Twelve impenetrable particles of unequal masses

Point particles of masses 3, 3, 1, 1, 2, 6, 1, 6, 1, 6, 6 and 3 keep that order in a hard box of length 1. H = −Σ(1/mᵢ)∂ᵢ², and ψ vanishes at every contact, so this is a billiard in a 12-simplex. Bound its ground energy E, in units of π².

Bounds are rounded outwards (lower ones down, upper ones up). Percentages come from the printed bounds.

Equal masses m are free fermions with E = 650/m, and adding mass lowers E, so 325/3 ≤ E ≤ 650.

Let s₀, …, s₁₂ be the gaps. Their product φ is positive, and its local energy Hφ/φ, whose minimum is a lower bound (Barta), is 2/(3s₀s₁) + 2/(3s₁s₂) + 2/(s₂s₃) + 2/(s₃s₄) + 1/(s₄s₅) + 1/(3s₅s₆) + 2/(s₆s₇) + 1/(3s₇s₈) + 2/(s₈s₉) + 1/(3s₉s₁₀) + 1/(3s₁₀s₁₁) + 2/(3s₁₁s₁₂). Apply AM–GM with the weights (5, 3, 6, 6, 5, 2, 8, 1, 8, 2, 3, 5)/54. The resulting monomial is least at s = (5, 8, 9, 12, 11, 7, 10, 9, 9, 10, 5, 8, 5)/108, so π²E ≥ 8×54³/(5¹⁵·6¹³·7⁷·8³²·9³⁰·10²⁵·11¹¹·12¹⁶·15¹⁰·18³)^(1/54), or E ≥ 185.0.

Dropping the kinetic energy of every (k + 1)-th particle turns it into a wall that may stand anywhere. A block between walls costs e/length², and by Hölder the blocks together cost at least (Σ∛e)³. Unequal blocks are triangles and tetrahedra, certified by finite elements. Their e and all cube roots are rounded down.

k | frozen particles | blocks' masses and e | cost
1 | 1, 3, 5, 7, 9, 11 | (3) 1/3; (1) 1; (6) 1/6; (6) 1/6; (6) 1/6; (3) 1/3 | (0.693 + 1 + 0.550 + 0.550 + 0.550 + 0.693)³ ≥ 65.74
1 | 2, 4, 6, 8, 10, 12 | (3) 1/3; (1) 1; (2) 1/2; (1) 1; (1) 1; (6) 1/6 | (0.693 + 1 + 0.793 + 1 + 1 + 0.550)³ ≥ 127.7
2 | 1, 4, 7, 10 | (3, 1) 3.111; (2, 6) 1.555; (6, 1) 2.475; (6, 3) 1.214 | (1.459 + 1.158 + 1.352 + 1.066)³ ≥ 127.6
2 | 2, 5, 8, 11 | (3) 1/3; (1, 1) 5; (6, 1) 2.475; (1, 6) 2.475; (3) 1/3 | (0.693 + 1.709 + 1.352 + 1.352 + 0.693)³ ≥ 195.0
2 | 3, 6, 9, 12 | (3, 3) 5/3; (1, 2) 3.643; (1, 6) 2.475; (6, 6) 5/6 | (1.185 + 1.538 + 1.352 + 0.941)³ ≥ 126.2
3 | 1, 5, 9 | (3, 1, 1) 10.12; (6, 1, 6) 4.941; (6, 6, 3) 3.054 | (2.163 + 1.703 + 1.450)³ ≥ 150.2
3 | 2, 6, 10 | (3) 1/3; (1, 1, 2) 11.25; (1, 6, 1) 9.806; (6, 3) 1.214 | (0.693 + 2.240 + 2.140 + 1.066)³ ≥ 231.3
3 | 3, 7, 11 | (3, 3) 5/3; (1, 2, 6) 6.832; (6, 1, 6) 4.941; (3) 1/3 | (1.185 + 1.897 + 1.703 + 0.693)³ ≥ 164.3
3 | 4, 8, 12 | (3, 3, 1) 7.330; (2, 6, 1) 7.398; (1, 6, 6) 5.220 | (1.942 + 1.948 + 1.734)³ ≥ 177.8

Each particle moves in k of its k + 1 rows, so E ≥ 65.74 + 127.7 ≥ 193.4, E ≥ (127.6 + 195.0 + 126.2)/2 ≥ 224.4 and E ≥ (150.2 + 231.3 + 164.3 + 177.8)/3 ≥ 241.2. From above, try Πsᵃ, with a power a for each gap.

gap | adjacent Σ1/m | a | Σ(1/m)/(2a − 1) | mean s
s₀ | 1/3 | 1 | 1/3 | 3/48.5 = 0.062
s₁ | 1/3 + 1/3 = 2/3 | 5/4 | 4/9 | 3.5/48.5 = 0.072
s₂ | 1/3 + 1 = 4/3 | 3/2 | 2/3 | 4/48.5 = 0.082
s₃ | 1 + 1 = 2 | 7/4 | 4/5 | 4.5/48.5 = 0.093
s₄ | 1 + 1/2 = 3/2 | 7/4 | 3/5 | 4.5/48.5 = 0.093
s₅ | 1/2 + 1/6 = 2/3 | 5/4 | 4/9 | 3.5/48.5 = 0.072
s₆ | 1/6 + 1 = 7/6 | 3/2 | 7/12 | 4/48.5 = 0.082
s₇ | 1 + 1/6 = 7/6 | 3/2 | 7/12 | 4/48.5 = 0.082
s₈ | 1/6 + 1 = 7/6 | 3/2 | 7/12 | 4/48.5 = 0.082
s₉ | 1 + 1/6 = 7/6 | 3/2 | 7/12 | 4/48.5 = 0.082
s₁₀ | 1/6 + 1/6 = 1/3 | 1 | 1/3 | 3/48.5 = 0.062
s₁₁ | 1/6 + 1/3 = 1/2 | 5/4 | 1/3 | 3.5/48.5 = 0.072
s₁₂ | 1/3 | 1 | 1/3 | 3/48.5 = 0.062

With Σ(2a + 1) = 48.5 and the fourth column's sum, Dirichlet's integral gives π²E ≤ 47.5×46.5×(298/45)/4. A polynomial factor improves on it:

degree | terms | E ≤ | excess over 241.2 | time
0 | 1 | 370.6 | 54% | 10 ms
1 | 13 | 365.1 | 51% | 10 ms
2 | 91 | 335.1 | 39% | 30 ms
3 | 455 | 325.2 | 35% | 0.7 s

So 241.2 ≤ E ≤ 325.2, where the lower bound is that of k = 3. The last trial state has the mean gaps (0.058, 0.071, 0.089, 0.102, 0.094, 0.071, 0.084, 0.084, 0.084, 0.083, 0.058, 0.065, 0.057).